The monomer–dimer gas on the CdSO₄ net

The infinite CdSO₄ net has sites A and B in each cell (r₁,r₂,r₃). The bonds are A–A(0,1,0), A–B, A–B(0,0,−1), B–B(1,0,0) and their translates, where a bare letter means cell 0. Dimers cover bonds, no two sharing a site, with activity z = 1. Bound the pressure p = lim (ln Z)/N per site.

Bounds are rounded outwards (lower ones down, upper ones up). Gaps and percentages come from the printed numbers.

By Heilmann–Lieb the matching polynomial's roots are real, with squares x ≤ 4(4 − 1) = 12. So p is the mean of g(x) = ½ ln(1 + x), whose derivatives alternate in sign. By Godsil, ⟨xᵏ⟩ counts closed walks of length 2k on the tree of self-avoiding paths.

From any site, the paths of 1, 2, … steps number 4, 12, 36, 108, 324, and the closed walks of 2, 4, … steps 4, 4² + 4×3 = 28, 4³ + 2×4×12 + 4×3² + 36 = 232, then 2092 and 19864.
With two rings of 6 bonds per cell, the mean first departs from that on the tree of all non-reversing paths at k = 6: 195352 − 12×2/2 = 195340.

For k = 0, 1, …, the moments mₖ = ⟨xᵏ⟩ begin 1, 4, 28, 232, 2092, 19864, 195340, 1970392. The means of (12 − x)xᵏ begin 8, 20, 104, 692, 5240, 43028.

A Gauss, Radau or Lobatto rule replaces the spectrum by a few weighted nodes with the same moments up to order K, fixing none, one or both ends of x's range as nodes. The others are the roots of a polynomial that is orthogonal under the weight which vanishes at those ends. The rule integrates a Hermite interpolant of g, whose remainder has one sign, so rules with a node at 0 give lower bounds and the others upper bounds.
K = 1: Lobatto gives (2/3) g(0) + (1/3) g(12), so p ≥ 0.427.
   Gauss gives g(4), so p ≤ 0.805.
K = 2: Radau gives (3/7) g(0) + (4/7) g(7), so p ≥ 0.594.
   Radau gives (16/19) g(5/2) + (3/19) g(12) ≈ 0.5275 + 0.2025, so p ≤ 0.730.
K = 3: Lobatto gives (9/26) g(0) + (125/221) g(26/5) + (3/34) g(12) ≈ 0 + 0.516 + 0.113, so p ≥ 0.629.
   Gauss, from the roots of x² − 10x + 12, gives 0.6387 g(5 − √13) + 0.3613 g(5 + √13) ≈ 0.279 + 0.409, so p ≤ 0.688.
K = 4: Radau, from the roots of x² − 13x + 33, gives (3/11) g(0) + 0.4832 g((13 − √37)/2) + 0.2441 g((13 + √37)/2) ≈ 0 + 0.361 + 0.287, so p ≥ 0.648.
   Radau, from the roots of x² − 8x + 7, gives (6/11) g(1) + (2/5) g(7) + (3/55) g(12) ≈ 0.189 + 0.416 + 0.070, so p ≤ 0.675.
K = 5: Lobatto, from the roots of 7x² − 76x + 153, gives (4/17) g(0) + 0.43474 g((38 − √373)/7) + 0.29382 g((38 + √373)/7) + (3/83) g(12) ≈ 0 + 0.2826 + 0.3258 + 0.0464, so p ≥ 0.654.
   Gauss, from the roots of x³ − 16x² + 63x − 36, gives 0.4531 g(0.6857) + 0.3741 g(5.181) + 0.1728 g(10.13) ≈ 0.1183 + 0.3407 + 0.2082, so p ≤ 0.668.
K = 6: Radau, from the roots of 27x³ − 512x² + 2741x − 3612, gives (60/301) g(0) + 0.37700 g(1.9631) + 0.29605 g(6.4744) + 0.127610 g(10.5255) ≈ 0 + 0.20476 + 0.29775 + 0.15598, so p ≥ 0.6584.
   Radau, from the roots of 9x³ − 124x² + 407x − 184, gives 0.4016 g(0.5363) + 0.35190 g(4.2305) + 0.22144 g(9.0110) + (15/599) g(12) ≈ 0.08622 + 0.29111 + 0.25506 + 0.03212, so p ≤ 0.6646.

Gaps are relative to the last row's midpoint, p ≈ 0.661, and some odd K are skipped.
K | p ≥ | p ≤ | gap/p
6 | 0.6584 | 0.6646 | 0.94%
7 | 0.6598 | 0.6629 | 0.47%
8 | 0.6606 | 0.6622 | 0.24%
10 | 0.66121 | 0.66162 | 0.062%
12 | 0.66135 | 0.66147 | 0.018%
14 | 0.661393 | 0.661424 | 0.0047%
16 | 0.6614041 | 0.6614124 | 0.0013%
These rules and 16 exact moments took 3 s. The Mayer series begins 2 − 7 + 116/3 − 523/2 ≈ −227.8, with growing terms. At K = 8, knowing only x ≤ 24 gives p ≤ 0.6626, and having no ceiling p ≤ 0.6629, which multiply the gap by 1.3 and 1.4.

The covered share of the sites is ρ = ⟨zx/(1 + zx)⟩. Its derivatives in x alternate too, and the rules without the top node are Padé approximants. These are the first few.
ρ ≤ 4z/(1 + 4z) = 0.8000
ρ ≥ 4z/(1 + 7z) = 0.5000
ρ ≤ (4z + 12z²)/(1 + 10z + 12z²) ≤ 0.6957
ρ ≥ (4z + 24z²)/(1 + 13z + 33z²) ≥ 0.5957
ρ ≤ (4z + 36z² + 36z³)/(1 + 16z + 63z² + 36z³) ≤ 0.6552
K = 16 gives 0.634788 ≤ ρ ≤ 0.634868. The Bethe approximation, which ignores rings, gives p ≈ 0.661355, and that lies 0.0074% of p below the lower bound. As z → ∞, the upper rule for ½⟨ln x⟩ puts the entropy of close-packed dimers at most 0.3227 per site, where the Brègman–Kahn–Lovász bound ln(4!)/8 is 0.3973.